A one-dimensional mixture of three Bose gases with contact repulsion

Spinless particles fill an infinite line, with ħ = 1, total density 1 and pair potentials λc δ(x − x′). We bound the ground-state energy per particle, E, at λ = 0.02, 0.1, 1 and 2.

Species | Density | Mass | c with A | c with B | c with C
A (boson) | 0.5 | 1 | 6 | 2 | 1
B (boson) | 0.3 | 1 | 2 | 8 | 4
C (boson) | 0.2 | 1 | 1 | 4 | 4

Bounds on E and e(γ) are rounded outwards (lower ones down, upper ones up). Gaps come from the printed numbers.

A Lieb–Liniger gas of density n, inverse mass μ and coupling g has the energy density μn³e(γ)/2, with γ = g/(μn). Here e rises from γ at weak coupling to π²/3, and is enclosed from its integral equation, at the unrounded γ. The lowest state of any symmetry is bosonic, so this is a lower bound for any set of species that share μ and g. Split H into such pieces, where the μ's of those that hold a species add to at most its 1/mass, and the g's of those that hold a pair to at most its λc. The pieces' energies add to a lower bound.

λ | Piece | n | μ | g | γ | e(γ) ≥ | Energy
0.02 | ABC | 1 | 0.2 | 0.02 | 0.100 | 0.087226 | 0.008723
0.02 | AB | 0.8 | 0.16 | 0.02 | 0.156 | 0.13161 | 0.005391
0.02 | BC | 0.5 | 0.42 | 0.06 | 0.286 | 0.22615 | 0.005936
0.02 | A | 0.5 | 0.64 | 0.08 | 0.250 | 0.20097 | 0.008039
0.02 | B | 0.3 | 0.22 | 0.06 | 0.909 | 0.59382 | 0.001764
So E ≥ 0.02985.
0.1 | ABC | 1 | 0.21 | 0.1 | 0.476 | 0.3512 | 0.03688
0.1 | AB | 0.8 | 0.16 | 0.1 | 0.781 | 0.5271 | 0.02159
0.1 | BC | 0.5 | 0.45 | 0.3 | 1.33 | 0.7923 | 0.02228
0.1 | A | 0.5 | 0.63 | 0.4 | 1.27 | 0.7645 | 0.03010
0.1 | B | 0.3 | 0.18 | 0.3 | 5.56 | 1.855 | 0.00451
So E ≥ 0.1153.
1 | ABC | 1 | 0.35 | 1 | 2.86 | 1.313 | 0.2298
1 | AB | 0.8 | 0.24 | 1 | 5.21 | 1.802 | 0.1107
1 | BC | 0.5 | 0.41 | 2.86 | 14.0 | 2.529 | 0.0648
1 | A | 0.5 | 0.41 | 4 | 19.5 | 2.712 | 0.0695
1 | C | 0.2 | 0.24 | 0.14 | 2.92 | 1.329 | 0.0013
So E ≥ 0.476. Unused coupling: BB 3.14, BC 0.14.
2 | ABC | 1 | 0.53 | 2 | 3.77 | 1.536 | 0.4070
2 | AB | 0.8 | 0.31 | 2 | 8.06 | 2.152 | 0.1708
2 | BC | 0.5 | 0.158 | 4.6 | 58.2 | 3.075 | 0.0304
2 | A | 0.5 | 0.16 | 8 | 100 | 3.162 | 0.0316
2 | B | 0.3 | 0.002 | 7.4 | 12300 | 3.288 | 0.0001
2 | C | 0.2 | 0.312 | 1.4 | 22.4 | 2.777 | 0.0035
So E ≥ 0.643. Unused coupling: BC 1.4.

From above, a group of species shares one Lieb–Liniger wavefunction, with μ averaged over its particles and g over its pairs. Groups that overlap are independent, and add the mean field λc n n′ for each two of their species. Separate domains divide the line; n is then the density inside one, and its energy is weighted by its share.

λ | Group | Domain (share) | n | μ | g | γ | e(γ) ≤ | Energy
0.02 | A | 1 (1) | 0.5 | 1 | 0.12 | 0.240 | 0.1939 | 0.012119
0.02 | BC | 1 (1) | 0.5 | 1 | 0.1088 | 0.218 | 0.1776 | 0.011100
Mean field adds 0.008000, so E ≤ 0.03122.
0.1 | A | 1 (1) | 0.5 | 1 | 0.6 | 1.20 | 0.7334 | 0.04584
0.1 | BC | 1 (1) | 0.5 | 1 | 0.544 | 1.09 | 0.6816 | 0.04260
Mean field adds 0.04000, so E ≤ 0.1285.
1 | A | 1 (1) | 0.5 | 1 | 6 | 12.0 | 2.435 | 0.1522
1 | BC | 1 (1) | 0.5 | 1 | 5.44 | 10.9 | 2.370 | 0.1481
Mean field adds 0.4000, so E ≤ 0.701.
2 | A | 1 (0.65) | 10/13 | 1 | 12 | 15.6 | 2.5944 | 0.3838
2 | C | 1 (0.65) | 4/13 | 1 | 8 | 26.0 | 2.8394 | 0.0269
2 | B | 2 (0.35) | 6/7 | 1 | 16 | 18.7 | 2.6903 | 0.2965
Mean field adds 0.3077, so E ≤ 1.015.

Method | λ = 0.02 | λ = 0.1 | λ = 1 | λ = 2
E ≥, pieces of one species (0.03 s per λ) | 0.01853 | 0.0670 | 0.201 | 0.228
E ≥, pieces of up to two species (0.06 s) | 0.02874 | 0.1101 | 0.428 | 0.549
E ≥, pieces of up to three species (0.08 s) | 0.02985 | 0.1153 | 0.476 | 0.643
E ≤, all independent | 0.03134 | 0.1311 | 0.842 | 1.509
E ≤, one group | 0.03258 | 0.1404 | 0.756 | 1.039
E ≤, all apart | 0.05239 | 0.2147 | 0.955 | 1.212
E ≤, best grouping | 0.03122 | 0.1285 | 0.701 | 1.015
best gap/upper bound | 4.4% | 10% | 32% | 37%